Quantum free energy of a three-particle Fermi–Pasta–Ulam chain at T = 1/2

With ħ and Boltzmann's constant 1, H = (p_x² + p_y² + p_z²)/2 + V on the whole of space, and V = 2x² − 2xy + 2y² − 2yz + 2z² + x⁴ + (x − y)⁴ + (y − z)⁴ + z⁴. Bound F = −T ln Z, where Z = tr e^(−H/T).

Bounds are rounded outwards (lower ones down, upper ones up), and the gaps between them come from the printed numbers, unless stated otherwise.

Expanded, V = 2x⁴ − 4x³y + 6x²y² − 4xy³ + 2y⁴ − 4y³z + 6y²z² − 4yz³ + 2z⁴ + 2x² − 2xy + 2y² − 2yz + 2z².

Take a Gaussian state centred at 0 with covariances [1/5, 2/25, 1/25; 2/25, 11/50, 2/25; 1/25, 2/25, 1/5] in position and [41/27, −4/9, −2/27; −4/9, 43/27, −4/9; −2/27, −4/9, 41/27] in momentum. By Wick, ⟨x⁴⟩ ≈ 0.1200, ⟨x³y⟩ ≈ 0.0480, ⟨x²y²⟩ ≈ 0.0568, ⟨xy³⟩ ≈ 0.0528, ⟨y⁴⟩ ≈ 0.1452, ⟨y³z⟩ ≈ 0.0528, ⟨y²z²⟩ ≈ 0.0568, ⟨yz³⟩ ≈ 0.0480, ⟨z⁴⟩ ≈ 0.1200, ⟨x²⟩ ≈ 0.2000, ⟨xy⟩ ≈ 0.0800, ⟨y²⟩ ≈ 0.2200, ⟨yz⟩ ≈ 0.0800 and ⟨z²⟩ ≈ 0.2000, so ⟨H⟩ ≈ 2.3148 + 0.2400 − 0.1920 + 0.3408 − 0.2112 + 0.2904 − 0.2112 + 0.3408 − 0.1920 + 0.2400 + 0.4000 − 0.1600 + 0.4400 − 0.1600 + 0.4000 ≈ 3.8804. The covariances' product has eigenvalues (n + ½)² = 0.2502, 172/675, 0.3046, and those Bose occupations give the entropy S = Σ[(n + 1)ln(n + 1) − n ln n] ≈ 0.2391. Any state has ⟨H⟩ − TS ≥ F (Gibbs–Bogoliubov), so F ≤ 3.7609.

Oscillator states |n,m,l⟩ of frequencies 3, 7/2 and 3 have ⟨H⟩ = (1/3)n² + (4/7)nm + (12/49)m² + (4/7)ml + (1/3)l² + (39/14)n + (615/196)m + (39/14)l + 1595/392, whose lowest values are 4.069, 7.188, 7.188, 7.452, 10.307, 10.974, 10.974. By Peierls's inequality their Boltzmann factors sum to at most Z, so all those with n, m, l ≤ 9 together give F ≤ 4.0664.

From below, V = (13/4)x² − (7/2)xy + (7/2)y² − (7/2)yz + (13/4)z² − 13/32 + P with P = (x² − 1/4)² + (x² − 2xy + y² − 3/8)² + (y² − 2yz + z² − 3/8)² + (z² − 1/4)² ≥ 0. Dropping P lowers every level, and leaves a harmonic well with floor −13/32, Hessian [13/2, −7/2, 0; −7/2, 7, −7/2; 0, −7/2, 13/2] and ω² = (27 − √393)/4, 13/2, (27 + √393)/4. The floor plus Σ T ln(2 sinh(ω/2T)), about −0.4063 + 0.6341 + 1.2717 + 1.7102, gives F ≥ 3.2097.

Another split, picked for its gap in a larger basis, is V = (22/3)x² − (22/3)xy + (22/3)y² − (22/3)yz + (22/3)z² − 64/9 + P with P = (x² − 4/3)² + (x² − 2xy + y² − 4/3)² + (y² − 2yz + z² − 4/3)² + (z² − 4/3)². Now keep P, and let Π project on the harmonic well's states of few quanta. The levels of ΠHΠ bound F from above. Replacing P by the smaller PΠ(ΠPΠ)⁻¹ΠP (Bazley–Fox) bounds it from below, and changes only finitely many harmonic levels, so the rest sum exactly. Gaps are relative to the estimated mean energy above V's minimum, Δ ≈ 3.83.
quanta | states | F ≥ | F ≤ | gap/Δ | time
1 | 4 | 2.364 | 3.879 | 40% | 0.01 s
2 | 10 | 3.607 | 3.751 | 3.8% | 0.02 s
3 | 20 | 3.728 | 3.746 | 0.47% | 0.02 s
4 | 35 | 3.7355 | 3.7372 | 0.044% | 0.03 s
6 | 84 | 3.73600 | 3.73616 | 0.0042% | 0.1 s
8 | 165 | 3.736042 | 3.736053 | 0.00029% | 0.4 s
11 | 364 | 3.7360447 | 3.7360457 | 2.6×10⁻⁵% | 2 s
With 35 states the first levels lie in [3.7583, 3.7591], [5.33, 5.36], [6.77, 6.81], [7.03, 7.07], [7.81, 7.86], [8.19, 8.68], [8.62, 9.00]. With the first split, 84 states would leave an unrounded gap of 0.031% of Δ. That split's harmonic bound beats the first row's lower bound.

These are the bounds on F over a range of temperatures, with each simple method's parameters chosen anew.
T | harmonic: F ≥ | 364 states | Gaussian: F ≤ | Peierls: F ≤
1 | 2.834 | [3.472, 3.473] | 3.508 | 3.948
1/2 | 3.209 | [3.736, 3.737] | 3.761 | 4.067
1/4 | 3.252 | [3.758, 3.759] | 3.781 | 4.069
1/8 | 3.253 | [3.758, 3.759] | 3.781 | 4.067